Cutting a 12-site piece of the triangular lattice into fragments: lower bounds in the Hubbard model

The sites, with one orbital each, lie on a triangular grid:

 1   2   3   4   5   6   7
   8   9  10          11  12

The 18 nearest-neighbour bonds are 1–2–…–7, 8–9–10, 11–12, 1–8, 2–8, 2–9, 3–9, 3–10, 4–10, 6–11, 7–11 and 7–12. The Hamiltonian is H = −t Σ hᵢⱼ + U Σ nᵢ↑nᵢ↓, where hᵢⱼ = Σσ (c†ᵢσ cⱼσ + h.c.) hops along a bond. Here t = 1 and U = 3, so energies are in units of t.

We bound E₀, the lowest energy of this finite lattice model with 10 electrons, using interacting pieces of at most five sites.

Bounds are rounded outwards (lower ones down, upper ones up), unless marked “about”. Gaps and percentages come from the printed numbers.

From above, the best determinant found, which breaks spin symmetry with |n↑ − n↓| up to 0.61, gives −11.527 and a Lanczos vector of spin 0 over 627,264 determinants gives E₀ ≤ −12.488, with a hopping energy of −15.8. For a lower bound, put xᵢ = nᵢ − 1 and qᵢ = xᵢ²/2. Since Σxᵢ = −2, the on-site terms equal 3Σqᵢ − 3, and any multiple μ(Σxᵢ + 2) can be subtracted. If H is cut into pieces, E₀ is at least the sum of their lowest eigenvalues, each taken over all electron numbers N and spins S (Anderson's bound).

Start with the bonds. Each term is shared equally among those of the 18 pieces that contain it. Here μ = −2.4, which leaves a constant of 1.8. Like pieces share a row.

piece | how many | N, S | energy ≥
−h₁₂ + 1.5q₁ + 0.75q₂ + 1.2x₁ + 0.6x₂ | 1 | 2, 0 | −1.565
−h₁₈ + 1.5q₁ + q₈ + 1.2x₁ + 0.8x₈ | 5 | 2, 0 | −1.492
−h₂₃ + 0.75(q₂ + q₃) + 0.6(x₂ + x₃) | 3 | 2, 0 | −1.660
−h₂₈ + 0.75q₂ + q₈ + 0.6x₂ + 0.8x₈ | 5 | 2, 0 | −1.617
−h₄,₁₀ + q₄ + q₁₀ + 0.8(x₄ + x₁₀) | 4 | 2, 0 | −1.562

So E₀ ≥ 1.8 − 1.565 − 5×1.492 − 3×1.660 − 5×1.617 − 4×1.562 = −26.538. The pieces' ground states disagree: ⟨q₄⟩ is 0.181 in {4, 5} but 0.198 in {3, 4} (the symmetry-averaged trial state has 0.159). Moving a little of a term to the piece where it contributes the higher energy raises the sum.

The next table tunes the shares, then adds a free-electron piece that spans the whole graph (its minimum is −Σ|one-electron levels|), and then lets overlapping pieces trade terms Sᵢ·Sⱼ, xᵢxⱼ and longer hops that cancel in the sum. Each entry has its own tuned μ. A piece that lies inside a larger one is dropped. A linking piece is a bond that those rings miss, with its neighbours if that makes at most six.

pieces | how many | sites in each | equal | tuned | free piece | trades | gap/hopping energy | seconds
bonds | 18 | 2 | −26.02 | −25.62 | −16.23 | −16.23 | 24% | 1.0
stars (a site and its neighbours) | 7 | 3–5 | −15.00 | −13.69 | −13.69 | −13.47 | 6.2% | 2.6
connected triples | 25 | 3 | −20.27 | −17.90 | −15.20 | −14.96 | 16% | 5.1
connected sets of four | 32 | 4 | −18.57 | −14.19 | −14.06 | −13.82 | 8.4% | 19
fused triangles (joined in pairs where they share a bond) with linking pieces | 7 | 4–5 | −15.30 | −14.15 | −13.99 | −13.70 | 7.7% | 2.1

For the stars, the three steps remove 52%, 0% and 9% of the equal shares' gap. Without the free piece, the tuned bonds and connected triples do worse than simply dropping U, which gives about −17.57.

Here is a whole certificate on the stars, with the shares from the column “tuned” rounded. Here μ = −0.05, which leaves a constant of −2.9. One piece is left with no terms. A piece's slack is its mean in the trial state less its bound.

piece | copies | N, S | energy ≥ | slack
−(h₁₂ + h₁₈ + h₂₈ + h₈₉) − 0.45h₂₃ − 0.65h₂₉ − 0.25h₃₉ + 3(q₁ + q₂ + q₈) − 0.05q₃ + 1.15q₉ + 0.05(x₁ + x₈) − 0.1x₂ + 0.1x₃ | 1 | 5, 1/2 | −2.978 | 0.258
−0.55h₂₃ − 0.35h₂₉ − 0.75(h₃₄ + h₃₉) − 0.95h₃,₁₀ − 0.65h₄,₁₀ − h₉,₁₀ + 3q₃ + 1.15q₄ + 1.85q₉ + 2.7q₁₀ + 0.15x₂ − 0.05(x₃ + x₄) + 0.05(x₉ + x₁₀) | 1 | 4, 0 | −2.833 | 0.374
−0.25h₃₄ − 0.05h₃,₁₀ − 0.4h₄₅ − 0.35h₄,₁₀ + 0.05q₃ + 1.7q₄ + 0.2q₅ + 0.3q₁₀ + 0.05(x₄ + x₅) | 1 | 3, 1/2 | −0.766 | 0.152
−0.6h₄₅ − 0.7h₅₆ + 0.15q₄ + 2.6q₅ + 0.45q₆ + 0.05x₄ − 0.05x₅ + 0.1x₆ | 1 | 3, 1/2 | −1.214 | 0.244
−0.3h₅₆ − 0.2(h₆₇ + h₆,₁₁) − 0.05h₇,₁₁ + 0.2(q₅ + q₇ + q₁₁) + 1.45q₆ + 0.05x₅ + 0.2x₆ | 1 | 4, 0 | −0.492 | 0.111
−0.8(h₆₇ + h₆,₁₁) − 0.95h₇,₁₁ − (h₇,₁₂ + h₁₁,₁₂) + 1.1q₆ + 2.8(q₇ + q₁₁) + 3q₁₂ − 0.25x₆ + 0.05(x₇ + x₁₁ + x₁₂) | 1 | 4, 0 | −2.558 | 0.113

So E₀ ≥ −2.9 − 2.978 − 2.833 − 0.766 − 1.214 − 0.492 − 2.558 = −13.741. The slacks add up to 1.252, which is this certificate's gap up to rounding, and 30% of that lies in the piece on {2, 3, 4, 9, 10}. The best entry in the table of all the cuts gives −13.47 ≤ E₀ ≤ −12.488.